A donor off centre in a square quantum well in a magnetic field

An electron between hard walls at z = 0 and 0.75 has H = ½(p + A)² − 1/r, with r measured from z = 0.09375 on the axis, and A = (−y, x), in effective atomic units. In the continuum, enclose E, the lowest level with L_z = 0, measured from (8/9)π² + 1.

Bounds are rounded outwards (lower ones down, upper ones up), with the costs Δ rounded down, and θ and the lowest K up. Percentages come from the printed bounds, and the one after “at most” is rounded up.

With ρ the distance in the plane, 1/r ≤ 1/ρ, and dropping the diamagnetic term gives the two-dimensional level n = 1/2, E ≥ −2 − 1, the last term being B(L_z − 1)/2.

Subband n is sin(nπz/0.75). The next six subbands, 2, 3, 4, 5, 6 and 7, cost 3, 8, 15, 24, 35 and 48 times (8/9)π² more than the lowest, or at least Δ = 26.3, 70.1, 131, 210, 307 and 421. Hydrogen's ground state and the diamagnetic inequality give ⟨1/r⟩ ≤ √(2⟨K⟩) for the whole kinetic energy K. The ratio of that bound to K's excess over the threshold falls as K grows. So in the higher subbands it is greatest at their lowest K, about 36.1, where it's √72.2/26.3 ≤ θ = 0.33. So 0.67Δ is left after the attraction. Let V(ρ) be the elements of 1/r from the lowest subband, with V₁ the diagonal one. Keeping that subband alone, the planar well of depth V₁ bounds E from above. Completing a square with each higher subband's remaining cost gives the deeper well W = V₁ + ΣV²/(0.67Δ), which bounds it from below. The table shows three of the V. Its W sums five, unrounded, and charges the rest of the variance to the sixth Δ.
ρ | 1/ρ | V₁ | V to 2 | V to 3 | V to 4 | variance of 1/r | W | 0.63/ρ + 0.39 + 0.5ρ²
0.03 | 33.3 | 5.22 | 3.6 | 2.6 | 1.8 | 26 | 6.16 | 21.4
0.05 | 20.0 | 4.75 | 2.9 | 1.7 | 1.0 | 13 | 5.29 | 13.0
0.07 | 14.3 | 4.40 | 2.4 | 1.2 | 0.60 | 7.5 | 4.75 | 9.39
0.1 | 10.0 | 3.99 | 1.8 | 0.72 | 0.28 | 4.0 | 4.19 | 6.70
0.2 | 5.00 | 3.06 | 0.89 | 0.15 | 0.018 | 0.81 | 3.11 | 3.56
0.3 | 3.33 | 2.46 | 0.49 | 0.013 | −0.0033 | 0.24 | 2.47 | 2.54
0.4 | 2.50 | 2.04 | 0.29 | −0.017 | −0.0010 | 0.082 | 2.04 | 2.05
0.7 | 1.43 | 1.31 | 0.082 | −0.015 | 0.0023 | 0.0069 | 1.31 | 1.54
1 | 1.00 | 0.956 | 0.032 | −0.0073 | 0.0016 | 0.0011 | 0.956 | 1.52
2 | 0.500 | 0.494 | 0.0045 | −0.0012 | 3.2e-4 | 2.2e-5 | 0.494 | 2.71
The last column is proved to exceed W, so E ≥ −1 − 0.39 − 0.63²/(2·0.5²) ≥ −2.19. The mean squared separation along z is 0.5625·(43/192 − 0.5/π²) ≈ 0.09748, so far out V₁ ≈ 1/ρ − 0.0487/ρ³.

Fine staircases put V₁'s level between −1.5231 and −1.5185, so E ≤ −1.5185. All the V² add up to the variance of 1/r in the lowest subband, so W's sum can stop after a few terms, with the remainder charged to the next Δ:
terms | next Δ | lower | gap/binding | seconds
0 | 26.3 | −1.5504 | 2.1% | 0.4
1 | 70.1 | −1.5448 | 1.7% | 0.4
2 | 131 | −1.5440 | 1.7% | 0.4
3 | 210 | −1.5438 | 1.7% | 0.4
5 | 421 | −1.5436 | 1.7% | 0.4
So one subband misses at most 1.7% of the binding energy, which is taken at the upper bound. The staircases' own error is 18% of the last gap.

The one-subband state has ⟨ρ⟩ ≈ 0.669 and ⟨V₁⟩ ≈ 1.69, and ⟨V²⟩/Δ is 0.32/26.3 ≈ 0.012 for 2, 0.069/70.1 ≈ 9.8e-4 for 3, 0.028/131 ≈ 2.1e-4 for 4, 0.010/210 ≈ 4.8e-5 for 5 and 0.0027/307 ≈ 8.8e-6 for 6 (uncertified).

Scaling the whole geometry, with each E measured from its own subband:
width | θ | lower | upper | gap/binding
0.225 | 0.096 | −2.11902 | −2.11383 | 0.25%
0.45 | 0.2 | −1.7989 | −1.7870 | 0.67%
0.6 | 0.26 | −1.6553 | −1.6377 | 1.1%
0.75 | 0.33 | −1.5436 | −1.5185 | 1.7%
0.9 | 0.4 | −1.4548 | −1.4198 | 2.5%